Weighted Anderson clusters for a spin-½ Heisenberg strip with three sites, one triangle and one pentagon per cell

Each cell n ∈ ℤ has spins aₙ, bₙ and cₙ of length ½ (ħ = 1), and

H = Σₙ [aₙ·bₙ + bₙ·cₙ + aₙ·cₙ + bₙ·bₙ₊₁ + cₙ·aₙ₊₂].

Bound the ground-state energy per cell, e, by sharing each coupling among its copies in a finite cluster, equally and then optimally.

Gaps come from the printed, rounded bounds.

If the translates of K add up to H, then e is at least K's lowest level. All bounds are verified and rounded outwards. On the consecutive sites b₁, c₁, a₂, b₂, c₂, a₃ (written b₁…a₃), equal shares give

K = a₂·b₂ + (1/2) (b₁·c₁ + b₂·c₂) + a₂·c₂ + b₁·b₂ + c₁·a₃.

The sectors of K begin at −2.314 for total spin 0 (5 multiplets), −1.708 for 1 (9), −0.564 for 2 (5) and 1.25 for 3 (1). The lowest is a root of 256λ⁴ + 768λ³ + 224λ² − 496λ − 171. So e ≥ −2.314.

The lowest multiplet has ⟨b₁·c₁⟩ = −0.12 and ⟨b₂·c₂⟩ = 0.13. To first order, moving part of a positive coupling to a copy with a higher mean raises the level. Optimizing and rounding gives

K = a₂·b₂ + b₂·c₂ + a₂·c₂ + b₁·b₂ + c₁·a₃.

The sectors of K begin at −2.25 for total spin 0, −1.75 for 1, −0.75 for 2 and 1.25 for 3. So e ≥ −2.25.

Matrix-product states of bond dimension χ give e ≤ −1.044 (χ = 2), −1.218 (χ = 4), −1.358 (χ = 8), −1.400 (χ = 16), −1.421 (χ = 32) and −1.425 (χ = 48). For 11 of the 24 clusters tried, picked by their results, the table has the lower bound with equal shares, that level's total spin, and the bound with optimized shares. A gap is the distance to −1.425 as a fraction of |e| ≈ 1.425.

cluster | spins | states | equal shares | total spin | gap | optimized | gap | time
b₁…a₃ | 6 | 64 | −2.314 | 0 | 62% | −2.25 | 58% | 0.02 s
a₁…a₃ | 7 | 128 | −1.985 | ½ | 39% | −1.845 | 29% | 0.04 s
a₁…b₃ | 8 | 256 | −1.873 | 0 | 31% | −1.658 | 16% | 0.04 s
a₁…c₃ | 9 | 512 | −1.808 | ½ | 27% | −1.575 | 11% | 0.04 s
a₁…a₄ | 10 | 1024 | −1.714 | 0 | 20% | −1.573 | 10% | 0.1 s
b₁…b₄ | 10 | 1024 | −1.807 | 0 | 27% | −1.610 | 13% | 0.2 s
c₁…c₄ | 10 | 1024 | −1.714 | 0 | 20% | −1.573 | 10% | 0.1 s
a₁…b₄ | 11 | 2048 | −1.654 | ½ | 16% | −1.547 | 8.6% | 0.2 s
a₁…c₄ | 12 | 4096 | −1.680 | 0 | 18% | −1.542 | 8.2% | 0.5 s
a₁…a₅ | 13 | 8192 | −1.634 | ½ | 15% | −1.522 | 6.8% | 0.5 s
a₁…b₅ | 14 | 16384 | −1.609 | 0 | 13% | −1.503 | 5.5% | 2 s

So −1.503 ≤ e ≤ −1.425. The lower bound comes from the row a₁…b₅, by a separate certificate that is not printed. Optimized, a₁…c₃ already beats the −1.609 of 14 spins with equal shares.

On a₁…b₅, the rounded shares below, listed from left to right, prove e ≥ −1.504. This cluster's −1.503 in the table above uses the shares before rounding. At the optimum, some state of the lowest level gives all copies of a term one mean. The means are uncertified.

term | copies' means at equal shares | new shares | common mean at the optimum | trial state
aₙ·bₙ | −0.47, 0.01, −0.23, 0.07, −0.17 | 0.06, 0.15, 0.43, 0.32, 0.04 | −0.149 | −0.139
bₙ·cₙ | 0.08, −0.07, −0.04, −0.18 | 0.22, 0.29, 0.33, 0.16 | −0.098 | −0.139
aₙ·cₙ | −0.29, −0.55, −0.16, −0.54 | 0.2, 0.18, 0.4, 0.22 | −0.299 | −0.233
bₙ·bₙ₊₁ | −0.48, −0.44, −0.27, −0.59 | 0.16, 0.35, 0.34, 0.15 | −0.406 | −0.364
cₙ·aₙ₊₂ | −0.61, −0.42, −0.68 | 0.5, 0.37, 0.13 | −0.550 | −0.551

Periodic rings have the uncertified energies per cell −1.3547 for 3 cells (above [−1.503, −1.425]), −1.5232 for 4 (below) and −1.4227 for 5 (above).

With coupling J on cₙ·aₙ₊₂, the cluster b₁…a₃ has these rounded best shares. The upper bounds use χ ≤ 16.

J | equal-share bound | shares of bₙ·cₙ | e ≥ | e ≤
0.25 | −1.774 | 0, 1 | −1.6875 | −1.195
0.5 | −1.951 | 0, 1 | −1.875 | −1.213
1.5 | −2.683 | 0, 1 | −2.625 | −1.723
2 | −3.054 | 0, 1 | −3 | −2.065